Temple's inequality by Wick ordering in two dimensions

(a) A particle in two dimensions has H = −∇² + V with V = 2x⁴ − x²y²/5 + y⁴/5 + x² + y² (ħ²/2m = 1). E₀ is its lowest energy. Enclose E₀ from the mean and variance of H in a Gaussian.
(b) As in (a), with V = 2x⁴ − x²y²/5 + y⁴/2 + x² + y².
(c) As in (a), with V = 2x⁴ − x²y²/5 + y⁴ + x² + y².

Bounds are rounded outwards (lower ones down, upper ones up), and energy variances are rounded up. Gaps and percentages come from the rounded numbers as printed.

(a) The ground state is unchanged by every reversal of coordinates that keeps V; let E₁ be the next such level. With V₀ = 9x²/4 + 9y²/4,
  V − V₀ = 2(x² − y²/20 − 5/16)² + (39/200)(y² − 175/52)² − 125/52
V₀'s first such excited state is the one that grows as x² times its Gaussian, at 3/2 + 3/2 + 3 + 3 = 9, so E₁ ≥ 9 − 125/52 > 13/2 = ρ. If E₁ ≥ ρ, then (H − E₀)(H − ρ) ≥ 0, so a state of mean energy η < ρ and variance σ² gives Temple's bounds η − σ²/(ρ − η) ≤ E₀ ≤ η.

If a Gaussian φ² gives x the variance α, the Wick powers :x²: = x² − α, :x³: = x³ − 3αx and :x⁴: = x⁴ − 6αx² + 3α² are orthogonal, with ⟨(:xⁿ:)²⟩ = n!αⁿ. Mixed powers are their products. In them, the constant term of Hφ/φ is η and the rest gives σ².

Take φ = e^(−x² − y²/2), with variances (1/4, 1/2). Then
  Hφ/φ = 2x⁴ − x²y²/5 + y⁴/5 − 3x² + 3
    = 2:x⁴: − (1/5):x²y²: + (1/5):y⁴: − (1/10):x²: + (11/20):y²: + 11/4
  σ² = 2²(3/32) + (1/5)²(1/16) + (1/5)²(3/2) + (1/10)²(1/8) + (11/20)²(1/2) ≤ 0.59
with 64% of that from :x⁴:. So η = 11/4 and E₀ ≥ 11/4 − 0.59/(13/2 − 11/4) = 3889/1500 > 2.592.

Take φ = e^(−x² − 2y²/3), with variances (1/4, 3/8). Then
  Hφ/φ = 2x⁴ − x²y²/5 + y⁴/5 − 3x² − 7y²/9 + 10/3
    = 2:x⁴: − (1/5):x²y²: + (1/5):y⁴: − (3/40):x²: − (17/45):y²: + 2623/960
  σ² = 2²(3/32) + (1/5)²(9/256) + (1/5)²(243/512) + (3/40)²(1/8) + (17/45)²(9/32) ≤ 0.437
with 86% of that from :x⁴:. So η = 2623/960 and E₀ ≥ 2623/960 − 0.437/(13/2 − 2623/960) > 2.616.

So 2.616 ≤ E₀ ≤ 2.733, a gap of 4.3% of the zero-point energy. Numerically (uncertified) E₀ ≈ 2.7042. On the same scale the lower bounds 2.592 and 2.616 miss it by 4.1% and 3.3%, and the upper bounds 2.750 and 2.733 by 1.7% and 1.1%.

(b) With V₀ = 9x²/4 + 9y²/4,
  V − V₀ = 2(x² − y²/20 − 5/16)² + (99/200)(y² − 175/132)² − 375/352
V₀'s first such excited state is the one that grows as x² times its Gaussian, at 3/2 + 3/2 + 3 + 3 = 9, so E₁ ≥ 9 − 375/352 > 79/10 = ρ.

Take φ = e^(−x² − y²), with variances (1/4, 1/4). Then
  Hφ/φ = 2x⁴ − x²y²/5 + y⁴/2 − 3x² − 3y² + 4
    = 2:x⁴: − (1/5):x²y²: + (1/2):y⁴: − (1/20):x²: − (23/10):y²: + 473/160
  σ² = 2²(3/32) + (1/5)²(1/64) + (1/2)²(3/32) + (1/20)²(1/8) + (23/10)²(1/8) ≤ 1.07
with 62% of that from :y²:. So η = 473/160 and E₀ ≥ 473/160 − 1.07/(79/10 − 473/160) > 2.739.

Take φ = e^(−x² − 3y²/4), with variances (1/4, 1/3). Then
  Hφ/φ = 2x⁴ − x²y²/5 + y⁴/2 − 3x² − 5y²/4 + 7/2
    = 2:x⁴: − (1/5):x²y²: + (1/2):y⁴: − (1/15):x²: − (3/10):y²: + 343/120
  σ² = 2²(3/32) + (1/5)²(1/36) + (1/2)²(8/27) + (1/15)²(1/8) + (3/10)²(2/9) ≤ 0.471
with 80% of that from :x⁴:. So η = 343/120 and E₀ ≥ 343/120 − 0.471/(79/10 − 343/120) > 2.764.

So 2.764 ≤ E₀ ≤ 2.859, a gap of 3.4% of the zero-point energy. Numerically (uncertified) E₀ ≈ 2.8309. On the same scale the lower bounds 2.739 and 2.764 miss it by 3.2% and 2.4%, and the upper bounds 2.957 and 2.859 by 4.5% and 0.99%.

(c) With V₀ = 4x² + 4y²,
  V − V₀ = 2(x² − y²/20 − 3/4)² + (199/200)(y² − 315/199)² − 720/199
V₀'s first such excited state is the one that grows as x² times its Gaussian, at 2 + 2 + 4 + 4 = 12, so E₁ ≥ 12 − 720/199 > 83/10 = ρ.

Take φ = e^(−x² − y²), with variances (1/4, 1/4). Then
  Hφ/φ = 2x⁴ − x²y²/5 + y⁴ − 3x² − 3y² + 4
    = 2:x⁴: − (1/5):x²y²: + :y⁴: − (1/20):x²: − (31/20):y²: + 61/20
  σ² = 2²(3/32) + (1/5)²(1/64) + (3/32) + (1/20)²(1/8) + (31/20)²(1/8) ≤ 0.77
with 49% of that from :x⁴:. So η = 61/20 and E₀ ≥ 61/20 − 0.77/(83/10 − 61/20) = 871/300 > 2.903.

Take φ = e^(−x² − 5y²/6), with variances (1/4, 3/10). Then
  Hφ/φ = 2x⁴ − x²y²/5 + y⁴ − 3x² − 16y²/9 + 11/3
    = 2:x⁴: − (1/5):x²y²: + :y⁴: − (3/50):x²: − (1/36):y²: + 226/75
  σ² = 2²(3/32) + (1/5)²(9/400) + (243/1250) + (3/50)²(1/8) + (1/36)²(9/50) ≤ 0.571
with 66% of that from :x⁴:. So η = 226/75 and E₀ ≥ 226/75 − 0.571/(83/10 − 226/75) > 2.905.

So 2.905 ≤ E₀ ≤ 3.014, a gap of 3.7% of the zero-point energy. Numerically (uncertified) E₀ ≈ 2.9840. On the same scale the lower bounds 2.903 and 2.905 miss it by 2.7% and 2.6%, and the upper bounds 3.050 and 3.014 by 2.2% and 1.0%.